Quantum bond vibrations in a C₁₃H₇⁺ skeleton with one four-membered ring, one five-membered ring and two six-membered rings

In a Su–Schrieffer–Heeger model without Coulomb terms, 12 π electrons in all, each of spin ½, move on 13 carbon atoms, bonded along 1–2–3–4–5–6–7–1, 2–13–12–11–4, 3–7, 5–8–9–10–11. The one-electron matrix h has −t on each of the 16 bonds, and each t is the coordinate of its own untruncated oscillator, with the potential (t − 1)²/κ and the quantum ω. In units of an unstrained bond's hopping, κ = 0.5 and ω = 0.1. Enclose the ground energy E, counted from the free oscillators' zero-point energy.

Bounds are rounded outwards (lower ones down, upper ones up), and both terms of a bond's energy are rounded so as to lower it. The tables' gaps come from the printed numbers.

At t = 1, det(x + h) = x¹³ − 16x¹¹ + 93x⁹ − 2x⁸ − 247x⁷ + 12x⁶ + 309x⁵ − 26x⁴ − 164x³ + 16x² + 23x + 2. The occupied Hückel levels are −2.607, −1.938, −1.686, −1.138, −0.885, −0.680, which give −17.868. A Lewis structure that doubles 2–13, 3–4, 5–8, 6–7, 9–10, 11–12, at t = 1.5, gives E ≤ −6·2.5 = −15.

At any geometry the electrons' energy is at least −tr|X| − μ, with X = h − μ, and tr|X| ≤ tr(A + XA⁻¹X)/2 for every matrix A > 0. That is quadratic in the t's, so H lies above a set of softened harmonic oscillators. For μ = 0 and a diagonal A, each atom adds −A/2. A bond gains −ct², with c the mean of 1/A on its two atoms, and its ground energy is −c/(1 − κc) + (ω/2)(√(1 − κc) − 1).
A = 2.1, as in McClelland's bound, gives E ≥ −13·1.05 − 16(0.625 + 0.0064) = −23.7524. Better, take A = 1.9 on the seven atoms with two bonds and 2.3 on the six atoms with three bonds:
three bonds of type 2–2: c = 10/19, 1 − κc = 14/19, energy −0.7143 − 0.0071
eight bonds of type 2–3: c = 210/437, 1 − κc = 332/437, energy −0.6326 − 0.0065
five bonds of type 3–3: c = 10/23, 1 − κc = 18/23, energy −0.5556 − 0.0058
So E ≥ −(7·1.9 + 6·2.3)/2 − 3·0.7214 − 8·0.6391 − 5·0.5614 = −23.634.

From above, relaxing the bonds to t = 1 + κp, with p the bond order, moves the levels to −3.29, −2.46, −2.20, −1.47, −1.15, −0.98, at an elastic cost of 2.624. From the unrounded levels, that determinant gives E ≤ −20.478, and mixing in states with one phonon and one electron–hole pair gives E ≤ −20.523 (30 ms). The unrounded levels' HOMO–LUMO gap goes from 0.781 to 1.155. The tables give upper minus lower bound relative to the upper bound's gain over Hückel, here 2.655. The choice A = |X|, with μ at the Fermi level, makes the inequality exact at one geometry. At the relaxed one its diagonal is 1.48, 1.97, 1.83, 1.99, 2.02, 1.61, 1.94, 1.70, 1.78, 1.70, 2.04, 1.70, 1.73. The first two rows are worked above, and each later bound is a separate certificate with a full matrix A.
A | E ≥ | gap
a number | −23.7524 | 122%
by number of bonds | −23.634 | 117%
|X| with every t ≈ 1.28 | −20.789 | 10%
|X| at the relaxed geometry | −20.659 | 5.1%
optimized (60 ms) | −20.656 | 5.0%

At the relaxed geometry the comparison potential touches the true one and is convex, so for classical nuclei that geometry is the global minimum (to 10⁻⁶ in energy). The optimized A leaves frequencies of 0.61, 0.70, 0.72, 0.73, 0.74, 0.75, 0.76, 0.78, 0.79, 0.80, 0.82, 0.84, 0.85, 0.86, 0.87, 0.89 times ω. Against the determinant it loses 0.178, 1.5% of that in the potential's minimum and 98.5% in zero-point energy, while the phonon admixture gains 0.045. Uncertified:
bonds | Hückel p | relaxed t | mean t in the lower bound
1–2 | 0.43 | 1.21 | 1.22
1–7 | 0.59 | 1.31 | 1.30
2–3 | 0.52 | 1.27 | 1.27
2–13 | 0.58 | 1.28 | 1.28
3–4 | 0.64 | 1.33 | 1.33
3–7 | 0.25 | 1.09 | 1.10
4–5 | 0.46 | 1.22 | 1.22
4–11 | 0.47 | 1.23 | 1.24
5–6 | 0.53 | 1.27 | 1.26
5–8 | 0.61 | 1.31 | 1.30
6–7 | 0.68 | 1.34 | 1.34
8–9 | 0.65 | 1.33 | 1.32
9–10 | 0.67 | 1.33 | 1.33
10–11 | 0.59 | 1.30 | 1.29
11–12 | 0.55 | 1.27 | 1.27
12–13 | 0.71 | 1.37 | 1.36

one change | range of relaxed t | E ≥, relaxed A | E ≥, optimized A | E ≤ | gap
ω = 0.03 | as above | −20.533 | −20.532 | −20.492 | 1.5%
ω = 0.3 | as above | −21.020 | −20.996 | −20.600 | 14%
ω = 0.5 | as above | −21.380 | −21.319 | −20.664 | 23%
ω = 1 | as above | −22.282 | −22.074 | −20.791 | 44%
κ = 0.1 | 1.02 to 1.07 | −18.429 | −18.429 | −18.399 | 5.6%
κ = 0.2 | 1.04 to 1.14 | −18.988 | −18.988 | −18.929 | 5.6%
κ = 0.3 | 1.06 to 1.22 | −19.546 | −19.545 | −19.460 | 5.3%
κ = 1.2 | 1.12 to 1.92 | unstable | −24.538 | −24.255 | 4.4%
κ = 1.5 | 1.11 to 2.17 | unstable | −26.217 | −25.862 | 4.4%